Choosing moments to bound the energy of a 12-site piece of the square lattice in the attractive Hubbard model

The sites, with one orbital each, lie on a square grid:

 1   2   3   4
 5   6   7   8
 9  10  11  12

The 17 nearest-neighbour bonds are 1–2–3–4, 5–6–7–8, 9–10–11–12, 1–5, 2–6, 3–7, 4–8, 5–9, 6–10, 7–11 and 8–12. The Hamiltonian is H = −t Σ hᵢⱼ + U Σ nᵢ↑nᵢ↓, where hᵢⱼ = Σσ (c†ᵢσ cⱼσ + h.c.) hops along a bond. Here t = 1 and U = −4, so energies are in units of t.

E₀ is the lowest energy of this finite lattice model with eight electrons. Which of 12 families of constraints raise a lower bound on it most cheaply?

Bounds are rounded outwards (lower ones down, upper ones up). Unless stated otherwise, gaps and percentages come from the printed numbers.

The one-electron levels are ±3.032, ±2.032, ±1.618, ±0.796, ±0.618 and ±0.204, so eight free electrons close a shell below a gap of 0.178, at a total of −14.96. With the interaction, the best determinant found gives E₀ ≤ −21.838, and a Lanczos vector of spin 0 over 245,025 determinants gives E₀ ≤ −23.379. Their difference, 1.541, serves as the correlation energy.

A ground state makes the matrix ⟨A†B⟩ positive semidefinite for A, B in any list of operators, and has ⟨A†(Σnᵢ − 8)⟩ = 0, so the least ⟨H⟩ under these conditions is a lower bound. The first list has 1, cᵢσ, nᵢ, nᵢ↑nᵢ↓, cᵢ↑cᵢ↓, the spins Sᵢ and their adjoints. Averaging over spin rotations and the four permutations of the sites that preserve H leaves 154 unknown moments, and the bound is −30.958, which up to rounding is the free value plus U for four pairs. No state has the optimal moments found. They make site 5 empty, single and double with probabilities p₀ = 0.569, p₁ = 0.000 and p₂ = 0.431, for which Cauchy–Schwarz limits √(⟨h₁₅⟩² + ⟨h₅₆⟩² + ⟨h₅₉⟩²) to √(8p₁)(√p₀ + √p₂) = 0.00, yet they have √(1.219² + 0.447² + 1.219²) = 1.78.

At site 2 the equations of motion are
  [c₂↑, H] = −c₁↑ − c₃↑ − c₆↑ − 4n₂↓c₂↑,
  [n₂↓c₂↑, H] = −4n₂↓c₂↑ − (n₂↓c₁↑ − S⁻₂c₁↓ + c†₁↓c₂↑c₂↓) − (n₂↓c₃↑ − S⁻₂c₃↓ + c†₃↓c₂↑c₂↓) − (n₂↓c₆↑ − S⁻₂c₆↓ + c†₆↓c₂↑c₂↓).
They suggest some of these 12 candidates, each taken together with adjoints, spin-rotated images and i ↔ j:
- Hubbard operators: nᵢ↓cᵢ↑ on the 12 sites
- hops: Σσ c†ᵢσ cⱼσ on the 17 bonds
- spin-flip hops: c†ᵢ↑cⱼ↓ on the 17 bonds
- spin-dressed electrons: Sᶻᵢcⱼ↑ + S⁻ᵢcⱼ↓ on the 17 bonds
- charge-dressed electrons: nᵢcⱼ↑ on the 17 bonds
- pair-dressed holes: c†ⱼ↓cᵢ↑cᵢ↓ on the 17 bonds
- exchange operators: Sᵢ·Sⱼ on the 17 bonds
- spin twists: Sᵢ×Sⱼ on the 17 bonds
- distant pair dressings: c†ₖ↓cᵢ↑cᵢ↓ on the 22 pairs i, k two bonds apart
- distant hops: c†ᵢσ cₖσ′ on the 22 pairs i, k two bonds apart
- two-site density matrices: ρ ⪰ 0 on the 17 bonds
- three-site density matrices: ρ ⪰ 0 on the 34 connected triples

Each round tries every candidate left. The table gives the share of the remaining gap that it closes, and in brackets the moments that it adds. Of those that close at least 2% and a third of the round's largest share, the best per added moment is kept. A row ends when its family is kept. We stop after six rounds. Figures for sets whose bounds aren't printed use unrounded values.

candidate | round 1 | round 2 | round 3 | round 4 | round 5 | round 6
Hubbard operators | 84% (58) | 76% (42)
hops | 35% (180) | 8% (170) | 0% (170) | 0% (152) | 0% (142) | 0.1% (124)
spin-flip hops | 41% (136) | 35% (126) | 0% (126) | 0% (126) | 0% (116) | 0% (116)
spin-dressed electrons | 41% (246) | 20% (230) | 17% (318) | 12% (526) | 11% (726) | 9% (967)
charge-dressed electrons | 0% (243) | 7% (227) | 26% (315)
pair-dressed holes | 0% (232) | 17% (222) | 14% (310) | 40% (526)
exchange operators | 0% (129) | 0% (129) | 0% (129) | 0% (129) | 0% (129) | 0% (129)
spin twists | 0% (41) | 20% (41) | 0% (41) | 0% (41) | 0% (41) | 0% (41)
distant pair dressings | 0% (343) | 11% (343) | 11% (443) | 17% (747) | 23% (961)
distant hops | 12% (408) | 15% (408) | 0% (396) | 0% (360) | 1% (360) | 1% (314)
two-site density matrices | 31% (16)
three-site density matrices | 58% (663) | 40% (647) | 8% (628) | 4% (526) | 8% (416) | 2% (398)

round | added | moments | largest block | seconds for the kept set | E₀ ≥ | gap/correlation energy
1 | two-site density matrices | 170 | 8 | 0.1 | −28.640 | 341%
2 | Hubbard operators | 212 | 8 | 0.1 | −24.625 | 81%
3 | charge-dressed electrons | 527 | 18 | 0.4 | −24.303 | 60%
4 | pair-dressed holes | 1053 | 28 | 1.7 | −23.936 | 36%
5 | distant pair dressings | 2014 | 40 | 5.3 | −23.807 | 28%
6 | spin-dressed electrons | 2981 | 50 | 15 | −23.767 | 25%

The spin twists work together with the two-site density matrices: they raise the bound by under 0.001 in round 1, but by 1.056 in round 2. Once the Hubbard operators are in, the gain from three-site density matrices falls from 2.081 to 0.094. Leaving one family out of the final set multiplies its gap by 1.00 (two-site density matrices), 6.8 (Hubbard operators), 1.86 (charge-dressed electrons), 1.72 (pair-dressed holes), 1.28 (distant pair dressings) and 1.10 (spin-dressed electrons).

Here are some uncertified moments of the optima found, beside the symmetry-averaged trial state's. Some spin correlations are left out.

moment | round 1 | round 2 | round 6 | trial state
⟨n₁⟩ | 0.561 | 0.581 | 0.546 | 0.512
⟨n₂⟩ | 0.730 | 0.727 | 0.758 | 0.774
⟨n₅⟩ | 0.756 | 0.729 | 0.798 | 0.884
⟨n₆⟩ | 0.661 | 0.654 | 0.594 | 0.543
⟨n₁↑n₁↓⟩ | 0.239 | 0.222 | 0.195 | 0.177
⟨n₂↑n₂↓⟩ | 0.324 | 0.270 | 0.273 | 0.278
⟨n₅↑n₅↓⟩ | 0.336 | 0.271 | 0.295 | 0.334
⟨n₆↑n₆↓⟩ | 0.292 | 0.230 | 0.185 | 0.161
⟨h₁₂⟩ | 0.860 | 0.800 | 0.739 | 0.682
⟨h₁₅⟩ | 0.873 | 0.800 | 0.798 | 0.813
⟨h₂₃⟩ | 0.918 | 0.814 | 0.854 | 0.889
⟨h₂₆⟩ | 0.871 | 0.688 | 0.686 | 0.657
⟨h₅₆⟩ | 0.880 | 0.688 | 0.653 | 0.636
⟨S₁·S₂⟩ | – | – | −0.042 | −0.039
⟨S₁·S₅⟩ | – | – | −0.048 | −0.050
⟨S₂·S₃⟩ | – | – | −0.049 | −0.055
⟨S₂·S₆⟩ | – | – | −0.034 | −0.035

The mean occupations per one-electron orbital, each rounded on its own, are:

level | round 1 | round 2 | round 6 | trial state
−3.032 | 1.966 | 1.907 | 1.861 | 1.838
−2.032 | 1.980 | 1.752 | 1.754 | 1.716
−1.618 | 2.000 | 1.606 | 1.683 | 1.623
−0.796 | 1.063 | 0.903 | 1.010 | 1.060
−0.618 | 0.885 | 0.711 | 0.610 | 0.564
−0.204 | 0.081 | 0.448 | 0.365 | 0.378
0.204 | 0.013 | 0.265 | 0.212 | 0.235
0.618 | 0.000 | 0.165 | 0.138 | 0.162
0.796 | 0.006 | 0.141 | 0.133 | 0.165
1.618 | 0.003 | 0.070 | 0.096 | 0.108
2.032 | 0.002 | 0.030 | 0.080 | 0.090
3.032 | 0.001 | 0.001 | 0.059 | 0.059

With the multipliers checked in interval arithmetic, the families kept give −23.767 ≤ E₀ ≤ −23.379. For other values of U, here is the bracket with the first list and Hubbard operators, and the share of it that one more family closes.

U | −8 | −2 | 1 | 2 | 4 | 8 | 16
E₀ ≤ | −36.333 | −18.423 | −13.752 | −12.813 | −11.503 | −10.140 | −9.139
E₀ ≥ | −37.658 | −19.133 | −14.084 | −13.559 | −12.908 | −12.277 | −11.789
hops | 0% | 0% | 0% | 0% | 0% | 0% | 0%
spin-flip hops | 0% | 0% | 0% | 0% | 0% | 0% | 0%
spin-dressed electrons | 16% | 17% | 48% | 48% | 50% | 52% | 52%
charge-dressed electrons | 34% | 20% | 19% | 17% | 18% | 20% | 22%
pair-dressed holes | 11% | 5% | 9% | 6% | 5% | 4% | 2%
exchange operators | 0% | 0% | 0% | 0% | 0% | 0% | 0%
spin twists | 0% | 0% | 0% | 0% | 0% | 0% | 0%
distant pair dressings | 9% | 13% | 12% | 9% | 6% | 3% | 1%
distant hops | 0% | 0% | 0% | 0% | 0% | 0% | 0%
two-site density matrices | <0.1% | 0% | 1% | 2% | 3% | 7% | 11%
three-site density matrices | 14% | 3% | 10% | 11% | 15% | 19% | 23%